The size of the ground state of a charge screened by a Gaussian cloud, from energies alone

In the continuum in three dimensions, H = −½∇² + V(r) in atomic units, with V(r) = −erfc(0.05r)/r. Without its wavefunction, bound the ground state's kinetic energy ⟨T⟩, ⟨r²⟩, ⟨1/r⟩, the density at the origin, and the polarizability α, defined by the second-order shift −½αF² under a potential Fz. Each gap is relative to the middle of its interval.

Bounds are rounded outwards (lower ones down, upper ones up), and the least transition energy Δ is rounded down. Gaps and other percentages come from the printed numbers.

Validated node counts give −0.4437214 < E < −0.4437213 for the ground state, and put the lowest p level above −0.0699554. So every dipole transition costs at least Δ = 0.373765. The Thomas–Reiche–Kuhn sum Σ(Eₙ − E)|⟨n|z|0⟩|² = 0.5 then gives ⟨r²⟩ ≤ 1.5/Δ ≤ 4.0133 and ⟨T⟩ ≥ 3Δ/4 ≥ 0.28032 (Bertlmann–Martin).

For any f, the ground-state energy E(δ) of H + δf is concave in δ, with slope ⟨f⟩ at 0. So ⟨f⟩ lies between (E(δ) − E)/δ and (E − E(−δ))/δ, which need only lower bounds on E(±δ) and the upper bound on E. A numerical wavefunction was used to choose the size of δ, but any δ gives valid bounds.

For f = T, which changes the mass:
δ | E(δ) above | lower | E(−δ) above | upper | gap
0.1 | −0.3983 | 0.45 | −0.4993 | 0.56 | 22%
0.02 | −0.433924 | 0.489 | −0.453920 | 0.510 | 4.2%
0.004 | −0.4417305 | 0.4977 | −0.4457283 | 0.5018 | 0.82%

For f = r², H − δf is unbounded below, which gives no upper bound:
δ | E(δ) above | lower
0.02 | −0.39161 | 2.60
0.004 | −0.432160 | 2.89
0.0008 | −0.4413391 | 2.977

For f = 1/r:
δ | E(δ) above | lower | E(−δ) above | upper | gap
0.05 | −0.394987 | 0.974 | −0.494959 | 1.025 | 5.1%
0.01 | −0.433775 | 0.994 | −0.453769 | 1.005 | 1.1%
0.002 | −0.4417240 | 0.9986 | −0.4457229 | 1.0008 | 0.22%

For f = V′ = (0.1e^(−0.0025r²)/√π + erfc(0.05r)/r)/r:
δ | E(δ) above | lower | E(−δ) above | upper | gap
0.01 | −0.42468 | 1.90 | −0.46478 | 2.11 | 10%
0.002 | −0.4397630 | 1.979 | −0.4477598 | 2.020 | 2.1%
0.0004 | −0.4429234 | 1.9947 | −0.4445226 | 2.0033 | 0.43%

From ⟨T⟩ ≤ 0.5018, Heisenberg's inequality gives ⟨r²⟩ ≥ 1.125/⟨T⟩ ≥ 2.2419, and its Coulomb version gives ⟨1/r⟩ ≤ √(⟨T⟩/0.5) ≤ 1.0018. The first is exact for a Gaussian and the second for an exponential. At the uncertified true values, ⟨T⟩ ≈ 0.49972, ⟨r²⟩ ≈ 3.0030 and ⟨1/r⟩ ≈ 0.99972, these two inequalities miss by 25% and at most 0.02%, while the sum rule misses ⟨r²⟩ by 34% and ⟨T⟩ by 44%.

Altogether 2.977 ≤ ⟨r²⟩ ≤ 4.0133. Since α = 2Σ|⟨n|z|0⟩|²/(Eₙ − E), Cauchy–Schwarz with the sum rule gives α ≥ ⟨r²⟩²/2.25 ≥ 3.9 (Kirkwood), and replacing each denominator by Δ gives α ≤ 2⟨r²⟩/(3Δ) ≤ 7.2. By Schwinger's identity, |ψ(0)|² = ⟨V′⟩/(2π) is between 0.3174 and 0.3189.

The same steps for other parameters, each with its own small δ:
- V = −erfc(0.005r)/r has Δ = 0.37499 and 0.2812 ≤ ⟨T⟩ ≤ 0.5021, so 2.240 ≤ ⟨r²⟩ ≤ 4.001, which miss the uncertified 3.0000 by 25% and 33%. Concavity gives ⟨r²⟩ ≥ 2.974, so 3.93 ≤ α ≤ 7.12.
- V = −erfc(0.02r)/r has Δ = 0.37491 and 0.2811 ≤ ⟨T⟩ ≤ 0.502, so 2.241 ≤ ⟨r²⟩ ≤ 4.001, which miss the uncertified 3.0002 by 25% and 33%. Concavity gives ⟨r²⟩ ≥ 2.975, so 3.93 ≤ α ≤ 7.12.
- V = −erfc(0.1r)/r has Δ = 0.36539 and 0.2740 ≤ ⟨T⟩ ≤ 0.4999, so 2.250 ≤ ⟨r²⟩ ≤ 4.106, which miss the uncertified 3.0234 by 26% and 36%. Concavity gives ⟨r²⟩ ≥ 2.997, so 3.99 ≤ α ≤ 7.50.
- V = −erfc(0.25r)/r has Δ = 0.23414 and 0.1756 ≤ ⟨T⟩ ≤ 0.4706, so 2.390 ≤ ⟨r²⟩ ≤ 6.407, which miss the uncertified 3.3519 by 29% and 91%. Concavity gives ⟨r²⟩ ≥ 3.328, so 4.92 ≤ α ≤ 18.3.
- V = −erfc(0.5r)/r has Δ = 0.051072 and 0.03830 ≤ ⟨T⟩ ≤ 0.2965, so 3.794 ≤ ⟨r²⟩ ≤ 29.38, which miss the uncertified 7.8528 by 52% and 274%. Concavity gives ⟨r²⟩ ≥ 7.762, so 26.7 ≤ α ≤ 384.